Bounds on the magnetization of the extended Hubbard model on a chain with four-rings and five sites per cell at n = 1

Spin-½ electrons move on an infinite one-dimensional lattice with sites A, B, C, D and E in each cell. Each cell's bonds, with the far end's cell offset in brackets, are of four types:
  α: A–B, A–E
  β: B–C, C–E
  γ: C–D
  δ: C–C(1)
Coordination numbers are 2 for A, B and E, 5 for C, and 1 for D.

  H = Σ_bonds [−t T_ij + V q_i q_j] + Σ_sites (U/2) q_i²,

with T_ij = Σ_σ (c†_iσ c_jσ + h.c.) and q_i = n_i − 1. Here t = 1, V = −0.5 and U = 4. There is n = 1 electron per site. Let m be twice the total Sᶻ per site, and e(m) the lowest energy per site at that m. How large can m be in a ground state, with and without a field term −b m?

Bounds are rounded outwards (lower ones down, upper ones up), the lines' intercepts down and trial values Φ up; a tiny safety margin can shift even round values. Percentages come from the printed numbers, and the percentage of saturation is rounded up.

Lower bounds come from Anderson's argument. In a symmetry-averaged state equivalent terms have equal means, so one cell of H − 2bSᶻ has the same mean as any cluster operator h with the same total coefficient for each type of term. That mean is at least the lowest level of h over all particle numbers, or the sum of these if several clusters share h. The equivalent sites are B ~ E. The coefficients are optimized on the sites A0 B0 C0 D0 (I) and B0 C0 E0 C1 (II), and then on A0 B0 C0 D0 E0 B1 C1 E1, there with T_ij and S_i·S_j allowed on further pairs (S_i the spin at i), in 13 s a point. Sites are named by position, so B1 is site B of cell 1. Upper bounds are from matrix-product states of bond dimension up to 56. The gap between the two is given relative to the energy 0.543 that the lowest trial state gains over uncorrelated sites, filled at random so as to minimize just the on-site terms. These have energy 0.

At m = 1/5, with sites numbered from 1 as listed, the coefficients on four sites, at b = 0.51, round to
  h on I = −2 T_12 − 1.17 T_23 − T_34 + 2 q_1² + 4 q_2² − 0.27 q_3² + 2 q_4² − q_1 q_2 − 1.03 q_2 q_3 − 0.5 q_3 q_4 − 1.02 Sᶻ_1 − 2.03 Sᶻ_2 − 0.93 Sᶻ_3 − 1.02 Sᶻ_4.
  h on II = −0.83(T_12 + T_23)/2 − T_24 + 1.84 q_2² + 0.43 q_4² + 0.03(q_1 q_2 + q_2 q_3)/2 − 0.5 q_2 q_4 − 0.01(Sᶻ_1 + Sᶻ_3)/2 − 0.07 Sᶻ_2 − 0.02 Sᶻ_4.
With 0, 1, 2, … electrons the lowest levels are about 5.20, 0.65, −1.70, −3.410, −3.430, −3.410, −1.70, 0.65, 5.20 on I; 1.80, −0.25, −1.309, −1.343, −1.345, −1.343, −1.309, −0.25, 1.80 on II. The proved minima give e ≥ [−3.4300 − 1.3453 + 0.51]/5 ≥ −0.854. A separate certificate, not shown, has less rounded coefficients, and its own minima over all particle numbers give −0.852.

At m = 13/15, the coefficients on four sites, at b = 1.84, round to
  h on I = −2 T_12 − 1.37 T_23 − T_34 + 2 q_1² + 2.24 q_2² + 0.21 q_3² + 2 q_4² − q_1 q_2 − 3.19 q_2 q_3 − 0.5 q_3 q_4 − 3.68 Sᶻ_1 − 5.55 Sᶻ_2 − 1.06 Sᶻ_3 − 3.68 Sᶻ_4.
  h on II = −0.63(T_12 + T_23)/2 − T_24 + 1.76(q_1² + q_3²)/2 + 1.83 q_2² − 0.04 q_4² + 2.19(q_1 q_2 + q_2 q_3)/2 − 0.5 q_2 q_4 − 1.81(Sᶻ_1 + Sᶻ_3)/2 − 1.44 Sᶻ_2 − 1.18 Sᶻ_4.
The levels are about 1.76, −2.40, −5.93, −6.979, −6.985, −6.979, −5.93, −2.40, 1.76 on I; 5.24, 0.68, −0.78, −2.10, −2.220, −2.10, −0.78, 0.68, 5.24 on II. The proved minima give e ≥ [−6.9851 − 2.2202 + 1.84 × 13/3]/5 ≥ −0.247. A separate certificate with less rounded coefficients gives −0.246.

The table's other lower bounds, including all those on 8 sites, come from separate certificates that are not shown. Unless stated otherwise, what follows uses the better lower bound in each row. Full polarization is m = 1. Each certificate holds at every m, as a line of slope b below e(m).
m | lower bound, 4 sites | lower bound, 8 sites | upper bound | gap | the better bound's line
0 | −0.932 | −0.623 | −0.543 | 15% | −0.623
1/5 | −0.852 | −0.620 | −0.540 | 15% | −0.627 + 0.033m
2/5 | −0.745 | −0.598 | −0.497 | 19% | −0.732 + 0.333m
3/5 | −0.605 | −0.498 | −0.423 | 14% | −0.876 + 0.63m
4/5 | −0.369 | −0.356 | −0.262 | 17% | −1.778 + 1.777m
13/15 | −0.246 | −0.238 | −0.189 | 9.0% | −1.779 + 1.777m
The fully polarized state is a single product state, with e(1) = 0 exactly.

Without a field, no line may lie above a trial energy at the ground state's m. Here the state with m = 0 reaches −0.543, so m ≤ (−0.543 + 0.876)/0.63 ≤ 0.53. That is 53% of saturation at most. By convexity and spin reversal e(0) is the minimum, so full polarization costs at least 0.000 + 0.543 = 0.543 and at most 0.000 + 0.623 = 0.623 per site. To beat the state with m = 13/15, saturation needs b ≥ (0.000 + 0.189)/(2/15) ≥ 1.417.

In a field, m minimizes e − bm. A line a + sm and a trial value Φ of e − bm then require a + (s − b)m ≤ Φ.
  At b = 0.4 the state with m = 3/5 reaches −0.663, so m ≥ (−0.663 + 0.623)/(0 − 0.4) ≥ 0.10 and m ≤ (−0.663 + 1.778)/(1.777 − 0.4) ≤ 0.81.
  At b = 0.7 the state with m = 3/5 reaches −0.843, so m ≥ (−0.843 + 0.627)/(0.033 − 0.7) ≥ 0.32 and m ≤ (−0.843 + 1.778)/(1.777 − 0.7) ≤ 0.87.
  At b = 1.1 the state with m = 13/15 reaches −1.142, so m ≥ (−1.142 + 0.876)/(0.63 − 1.1) ≥ 0.56 and m ≤ (−1.142 + 1.778)/(1.777 − 1.1) ≤ 0.94.
  At b = 1.4 the state with m = 13/15 reaches −1.402, so m ≥ (−1.402 + 0.876)/(0.63 − 1.4) ≥ 0.68.

Convexity also brackets the field that holds a given m between chords (lower limits under 0.01 are left out):
  m = 1/5: b ≤ (−0.423 + 0.620)/0.4 ≤ 0.50
  m = 2/5: b ≤ (−0.262 + 0.598)/0.4 ≤ 0.84
  m = 3/5: b ≥ (−0.498 + 0.540)/0.4 ≥ 0.10 and b ≤ (−0.189 + 0.498)/(4/15) ≤ 1.16
  m = 4/5: b ≥ (−0.356 + 0.497)/0.4 ≥ 0.35 and b ≤ (0.000 + 0.356)/0.2 ≤ 1.78
  m = 13/15: b ≥ (−0.238 + 0.423)/(4/15) ≥ 0.69 and b ≤ (0.000 + 0.238)/(2/15) ≤ 1.79